How low can the energy of KrF₂ go?

54 nonrelativistic electrons move in the continuum among 3 fixed point nuclei: one of charge 36 and two of charge 9. All Coulomb terms are included. E is the infimum of the ground-state energy, in hartrees, over all positions of the nuclei at which balls around them don't overlap, of radius 1.4 bohr for Kr and 1 bohr for F. Bound it by hand.

Final and intermediate bounds are rounded outwards (lower ones down, upper ones up) unless marked ≈, with the constant K rounded down. Gaps come from the printed bounds.

1. The united atom. Drop every repulsion, and give a nucleus of charge Z the share Z/54 of the kinetic energy. The Hamiltonian becomes an average of bare atoms of charge 54, whose shells fill as 2, 8, 18, 26:
E ≥ −1458·(2 + 8/4 + 18/9 + 26/16) = −44469/4 ≥ −11118.

2. The nearest nucleus. The potential is linear in each nuclear charge, so at worst each is 0 or 36. By Baxter's inequality the whole potential energy is at least −Σ 73/dᵢ, where dᵢ is electron i's distance from the nearest nucleus. The kinetic energy at density ρ is at least K∫ρ^(5/3) (Lieb–Thirring), with K = 2.23 (Frank, Hundertmark, Jex and Nam), and Kρ^(5/3) − Wρ ≥ −cW₊^(5/2) with c = 0.4(0.6/K)^(3/2). Here c ≤ 0.0559. For W = 73/d − 73/0.2, ∫W₊^(5/2) ≤ 3·(5π²/4)·73^(5/2)·√0.2 ≤ 753700, so
E ≥ −0.0559·753700 − 54·73/0.2 ≥ −61842.

3. Neutral balls. By Lieb and Oxford, Σ 1/rᵢⱼ averages at least the Hartree energy D less 1.68∫ρ^(4/3). Since 1.68ρ^(4/3) ≤ 0.13ρ^(5/3) + 0.84²ρ/0.13, that costs 0.84²·54/0.13 ≤ 293.1 and leaves K = 2.1, with c ≤ 0.0611. Replace D by its tangent at a set of spherical clouds, each of which screens one nucleus to W = Z(1 − r/R)²/r within a radius R that fits in its ball. By Newton's theorem the clouds' mutual energy cancels the nuclear repulsion. Each cloud's own energy is 2Z²/(3R), and ∫W^(5/2) = (2048π/693)Z^(5/2)√R.
Kr, with R = 0.54: 2·36²/(3·0.54) + 0.0611·(2048π/693)·36^(5/2)·√0.54 ≤ 4842
F, with R = 0.85: 2·9²/(3·0.85) + 0.0611·(2048π/693)·9^(5/2)·√0.85 ≤ 190.7
So E ≥ −4842 − 2·190.7 − 293.1 = −11033/2 ≥ −5517.

4. Separate atoms as the trial state. For this bound, take the fillings 1s² 2p⁶ 2s² 3d¹⁰ 3s² 3p⁶ 4f⁸ and 1s² 2p⁶ 2s¹, which needn't be the atom's own. Average over determinants and drop exchange. By Newton's theorem each pair repels by at most ⟨1/r⟩ of its later member, so each subshell sees a point charge Z* and can be hydrogenic. Within a nodeless one there is a further factor 1 − C(4n, 2n)/16ⁿ, at most 5/8 for 1s, 0.73 for 2p, 0.78 for 3d and 0.81 for 4f. Some combination of hydrogenic 2p and 3p is orthogonal to the 2p already chosen, and serves as 3p with energy at most −Z*²/18; likewise for 2s and 3s.
Kr 1s²: Z* = 36 − 5/16 = 35.6875, energy −2·35.6875²/2 ≤ −1273
Kr 2p⁶: Z* = 36 − 2 − 2.5·0.73 = 32.175, energy −6·32.175²/8 ≤ −776
Kr 2s²: Z* = 36 − 8 − 0.5 = 27.5, energy −2·27.5²/8 ≤ −189
Kr 3d¹⁰: Z* = 36 − 10 − 4.5·0.78 = 22.49, energy −10·22.49²/18 ≤ −281
Kr 3s²: Z* = 36 − 20 − 0.5 = 15.5, energy −2·15.5²/18 ≤ −26
Kr 3p⁶: Z* = 36 − 22 − 2.5 = 11.5, energy −6·11.5²/18 ≤ −44
Kr 4f⁸: Z* = 36 − 28 − 3.5·0.81 = 5.165, energy −8·5.165²/32 ≤ −6.6
F 1s²: Z* = 9 − 5/16 = 8.6875, energy −2·8.6875²/2 ≤ −75.47
F 2p⁶: Z* = 9 − 2 − 2.5·0.73 = 5.175, energy −6·5.175²/8 ≤ −20.08
F 2s¹: Z* = 9 − 8 = 1, energy −1²/8 ≤ −0.12
Adding the atoms, E ≤ −2595.6 − 2·95.67 ≤ −2786.

Result: −5517 ≤ E ≤ −2786. Relative to the trial state's total binding, 2786, the gaps are 299% (united atom), 2120% (Baxter and Lieb–Thirring) and 98.0% (neutral balls). Step 1 isn't extensive: for 4 copies of KrF₂ the united atom gives −23328·(2 + 8/4 + 18/9 + 32/16 + 50/25 + 72/36 + 34/49) ≈ −296100, below step 2's −247368.